Sum-rule bounds on the polarizability of cyclic B₃⁺

B₃⁺ is an equilateral triangle in the yz plane with a vertex on the z axis. It has B–B = 1.58 Å. Ĥ is the Coulomb Hamiltonian of 8 electrons (6 more are frozen) in 8 orbitals: 2a₁′² 2e′⁴ 1a₂″² of Hartree–Fock (RHF) in aug-cc-pVDZ, and the 4 virtual combinations spanning their coupled response to an electric field along x. Its rounded integrals define a finite-basis problem, not the continuum one. Energies are in Eh, with totals counted from E(RHF) = −73.433 Eh. The Fock levels are 2a₁′ −1.115, 2e′ −0.696, 1a₂″ −0.610, v₁ −0.280, v₂ −0.091 and v₃ 0.234. Percentages are uncertified weights of vectors in excitations i → a of the RHF determinant (only the largest are listed).

ψ is the lowest of 480 ¹A₁ states (in C₂v). An excited state n, at ω above it, has strength s = |⟨n|X|ψ⟩|², where X sums the electrons' coordinates. Bound α_xx = 2Σs/ω in atomic units, from the sums m_k = Σsωᵏ, which are expectation values in ψ, and a sharp floor under ω. Bounds are rounded outwards. Widths are taken from the printed bounds; other table entries, intermediate steps and diagnostics use unrounded values.

X takes ψ into 444 excited ¹B₁ states, as 74% 2e′ → v₂ and 18% 1a₂″ → v₁. The lowest (98% 1a₂″ → v₁) has ω ≥ Δ = 0.058. Both ψ and Δ come from an untimed diagonalization, and are then verified. The sums are m₀ = 3.77136, m₁ = 1.39014, m₂ = 0.606566 and m₃ = 0.297634. Putting every ω at Δ gives Unsöld's α_xx ≤ 2m₀/Δ = 7.5427/0.058 ≈ 131. The mean is a₁ = m₁/m₀ = 0.36860, so by convexity α_xx ≥ 7.5427/0.36860 ≈ 20.4. With the variance b₁² = m₂/m₀ − a₁² ≈ 0.02497, the worst case is a 2×2 matrix with elements a₁, b₁ and a* that has one level at Δ. That needs a* = 0.058 + 0.02497/(0.36860 − 0.058) ≈ 0.1384, so α_xx ≤ 7.5427/(0.36860 − 0.02497/0.1384) ≈ 40.1. From m₃ the true element is a₂ ≈ 0.4179, and 7.5427/(0.36860 − 0.02497/0.4179) ≈ 24.4 is a lower bound again. In general the sums through m_2k fix k Lanczos steps, and α_xx = 2m₀/(a₁ − b₁²/(a₂ − b₂²/…)). As the derivatives of 1/ω alternate in sign, this is too low when cut off after a_k (Gauss), and too high when closed by the a* that puts a pole at Δ (Radau):
k | a_k | b_k | a* | α_xx ≥ | ≤ | width/middle
1 | 0.3686 | 0.1580 | 0.1384 | 20.4 | 40.1 | 65%
2 | 0.4179 | 0.4233 | 0.6990 | 24.4 | 35.3 | 37%
3 | 0.9365 | 0.4969 | 1.098 | 29.1 | 34.6 | 17%
4 | 1.327 | 0.4868 | 1.093 | 32.9 | 34.5 | 4.7%
5 | 1.520 | 0.7034 | 1.216 | 33.88 | 34.40 | 1.5%
6 | 1.786 | 0.5682 | 0.6246 | 34.18 | 34.37 | 0.55%
7 | 1.786 | 0.8807 | 0.7256 | 34.227 | 34.327 | 0.29%
8 | 2.128 | 0.8318 | 0.5514 | 34.240 | 34.288 | 0.14%
9 | 2.163 | 0.9389 | 0.6050 | 34.244 | 34.262 | 0.053%

The 9 steps take 2 ms. At k = 2, Gauss puts the rounded strengths 2.176 at 0.233 and 1.595 at 0.553, and Radau 0.576 at 0.058, 3.116 at 0.409 and 0.079 at 1.018. The uncertified spectrum's main lines are 0.542 at 0.059 (98% 1a₂″ → v₁), 2.62 at 0.384 (78% 2e′ → v₂) and 0.369 at 0.482 (81% 2e′² → v₁ v₂). Radau's pole at Δ gives 56% of its bound, and the real level 54% of α_xx. The upper side has 9.1% of the unrounded slack. The oscillator strengths sum to 2m₁ = 2.78, against 8 active electrons.

For comparison, coupled Hartree–Fock with all electrons and all of aug-cc-pVDZ gives α_xx = 50.0 (uncertified). At a frequency ν < 0.058, 2/ω becomes 1/(ω − ν) + 1/(ω + ν). At k = 9, the ν² coefficient of α_xx lies in [5381, 5426], and α_xx(ν) in:
ν | k = 1 | k = 2 | k = 9
0.017 | [20.5, 42.7] | [24.5, 37.2] | [35.937, 35.972]
0.035 | [20.6, 55.5] | [24.8, 46.8] | [44.34, 44.55]
0.052 | [20.8, 149.8] | [25.4, 116.9] | [98.4, 105.4]

Changing B–B from 1.58 Å, with new orbitals:
B–B | Δ | m₀ | a₁ | b₁ | α_xx at k = 1 | at k = 9
1.40 Å | 0.089 | 3.775 | 0.3889 | 0.171 | [19.4, 32.6] | [29.6390, 29.6434]
1.80 Å | 0.038 | 3.382 | 0.3663 | 0.140 | [18.4, 40.9] | [30.532, 30.551]

So α_xx is higher at 1.58 Å than at any other value shown.